Is there a gap in a qubit chain with the moves 0111 ↔ 1011 and 1101 ↔ 1110?

Each site of an infinite chain has the states |0⟩, |1⟩, and H = Σhᵢ, where hᵢ acts on 4 consecutive sites as P₁ + P₂ + P₃, with orthogonal projectors on
P₁: 3|0111⟩ − |1011⟩
P₂: |1101⟩ + 2|1110⟩
P₃: the span of |0010⟩, |0110⟩
Bound Δ, the infimum of the positive spectrum over all finite defects and domain walls between zero-energy states.

All bounds are rounded outwards (lower ones down, upper ones up). The percentage width comes from the printed bounds, as does the percentage after “at least”, which is rounded down.

The moves conserve the count N(1). Up to period 3, the repeating patterns on which no term acts are 0, 1 and 01.

Upper bounds. H maps a finite defect in such patterns only to other shapes and positions of it, and any positive level among these is at least Δ (z is the Bloch phase per step, tried at ±1). A search of hundreds of defects for low levels gave these examples:
- …111 0 111… only hops, in steps of 1. On it 10H = 20 + z + z⁻¹. At z = −1 this is 9/5.
- …000 111 000…, …000 1011 000… and …000 1101 000… form a closed class, which stays in place. On it 10H = [[17,−3,4], [−3,21,0], [4,0,12]]. Here the lowest level is at most 0.9586, a root of 25x³ − 125x² + 197x − 96.
- …0101 1 000…, …1010 0111 000… and …1010 01101 000… form a closed class, which stays in place. On it 10H = [[11,−3,0], [−3,17,4], [0,4,12]]. Here the lowest level is (10 − √2)/10 ≤ 0.8586.
- …111 000… reaches more than 1000 shapes. Keeping 3, 10, 40, 200, 1000 of them, always adding the narrowest neighbour (widths up to 3, 6, 8, 10, 12), and minimizing ⟨H²⟩/⟨H⟩, which ignores zero modes, gives Δ ≤ 0.44882, 0.448145, 0.448145, 0.448145, 0.448145.

On 5 sites, h₁+h₂ splits the strings on which it acts into connected classes:
00010 (and 5 more with this spectrum): 1
00111 01011 (and 1 more with this spectrum): [[9,−3], [−3,1]]/10, eigenvalues 0, 1
01101 01110 10110: [[12,4,0], [4,17,−3], [0,−3,11]]/10, characteristic polynomial (x − 2)(50x² − 100x + 49), eigenvalues (10 − √2)/10, (10 + √2)/10, 2
01111 10111 11011 11101 11110: [[9,−3,0,0,0], [−3,10,−3,0,0], [0,−3,3,4,0], [0,0,4,10,4], [0,0,0,4,8]]/10, characteristic polynomial x(2500x⁴ − 10000x³ + 14325x² − 8650x + 1861), eigenvalues 0, 0.556, 0.730, 1.27, 1.44

On 7 sites, h₁+h₂+h₃+h₄ has these lowest classes:
0000111 0001011 (and 1 more with this spectrum): [[9,−3], [−3,11]]/10, characteristic polynomial 10x² − 20x + 9, eigenvalues (10 − √10)/10, (10 + √10)/10
the 15 strings connected to 0001111: eigenvalues 0.402, 0.784, 0.837, 0.855, …
0011010 0011100 0101100 (and 3 more with this spectrum): [[12,4,0], [4,17,−3], [0,−3,11]]/10, characteristic polynomial (x − 2)(50x² − 100x + 49), eigenvalues (10 − √2)/10, (10 + √2)/10, 2
the 18 strings connected to 0011111: eigenvalues 0.410, 0.448, 0.573, 0.621, …
0111111 1011111 1101111 1110111 1111011 1111101 1111110: [[9,−3,0,0,0,0,0], [−3,10,−3,0,0,0,0], [0,−3,12,1,0,0,0], [0,0,1,20,1,0,0], [0,0,0,1,11,4,0], [0,0,0,0,4,10,4], [0,0,0,0,0,4,8]]/10, eigenvalues 0.387, 0.576, 0.948, 1.04, …
1100111 1101011 1110011: [[9,−3,0], [−3,3,4], [0,4,8]]/10, characteristic polynomial x(50x² − 100x + 49), eigenvalues 0, (10 − √2)/10, (10 + √2)/10
1101010 1110010: [[1,2], [2,9]]/5, characteristic polynomial 5x² − 10x + 1, eigenvalues (5 − 2√5)/5, (5 + 2√5)/5

A short certificate, checked exactly, is M = 0.3{h₁,h₂} + 0.4{h₂,h₃} + 0.2{h₃,h₄} + 0.1{h₄,h₅} + 0.12{h₁,h₃} + 0.22{h₂,h₄} + 0.66{h₃,h₅} + 0.15{h₁,h₄} + 0.85{h₂,h₅} + {h₁,h₅} + ΣᵢΣ_P aᵢ(P) Pᵢ ≥ 0, where h = ΣP:
projector | a₁, a₂, a₃, a₄, a₅ | 1 − Σa
P₁ | 0.1, 0.2, 0.15, 0.05, 0.16 | 0.34
P₂ | 0.08, 0.22, 0.23, 0.1, 0.03 | 0.34
P₃ | 0.03, 0.04, 0.3, 0.28, 0.01 | 0.34
The anticommutators have total weight 1 at each distance up to 4, as in H², and farther terms commute and have products ≥ 0. So the translates of M add up to at most H² − 0.34H, and Δ ≥ 0.34.

Lower bounds. Let εₘ be the least nonzero level of m consecutive terms with open ends. Terms more than 3 apart commute, so their products are ≥ 0, and ‖h‖ ≤ 1. Squaring the block and adding its translates, as Knabe did, then gives Δ ≥ (mεₘ − 3²)/(m − 3), which no length below makes positive. More flexibly, a semidefinite program makes Σᵢⱼhᵢhⱼ/(m − |i − j|) − γΣhᵢ/m + Y⊗1 − 1⊗Y ≥ 0 on the block, where Y acts on the excited states of m − 1 terms, within each class of strings that they connect. Over all translates Y cancels and only distant products are missing, so H² ≥ γH and Δ ≥ γ.
m | largest matrix | εₘ ≥ | in the class of | unknowns in Y | γ | seconds
4 | 18 | 0.1055 | 1101010 | 110 | fails (≈ −0.0021) | 0.05
5 | 40 | 0.1055 | 11010100 | 401 | 0.448144 | 0.4
6 | 80 | 0.0967 | 110100111 | – | not run | 0.04
7 | 177 | 0.1055 | 1101010000 | – | not run | 0.09
8 | 333 | 0.1055 | 11010100000 | – | not run | 0.3

What mattered at m = 5. Each version of that inequality is limited by a worst block state (uncertified), whose products at distance 0, 1, … add up to about the best γ, in units of its energy. With Y = 0 it has 50, ≈0, ≈0, 50, ≈0% of its energy on successive terms (averaged over degenerate states), whereas Y forces equal shares.
version | % of its energy in the leading parts of h | products by distance | γ
Y = 0 | P₂: 50, P₃: 50 | 1.000, ≈0, ≈0, −2.236, ≈0 | none
no products beyond distance 3 | P₂: 54, P₁: 44, P₃: 2 | 1.000, −0.423, −0.124, −0.008 | 0.4454
full | P₂: 94, P₃: 5, P₁: 1 | 1.000, −0.473, −0.167, 0.088, 0.0001 | 0.448144

So 0.448144 ≤ Δ ≤ 0.448145, a width of under 0.001% of the upper bound. The level ε₈ ≤ 0.1056, with 50, ≈0, ≈0, 50, ≈0, ≈0, ≈0, ≈0% of its energy on successive terms (averaged over its degenerate states), lies at least 76% below Δ: the ends put it inside the bulk gap.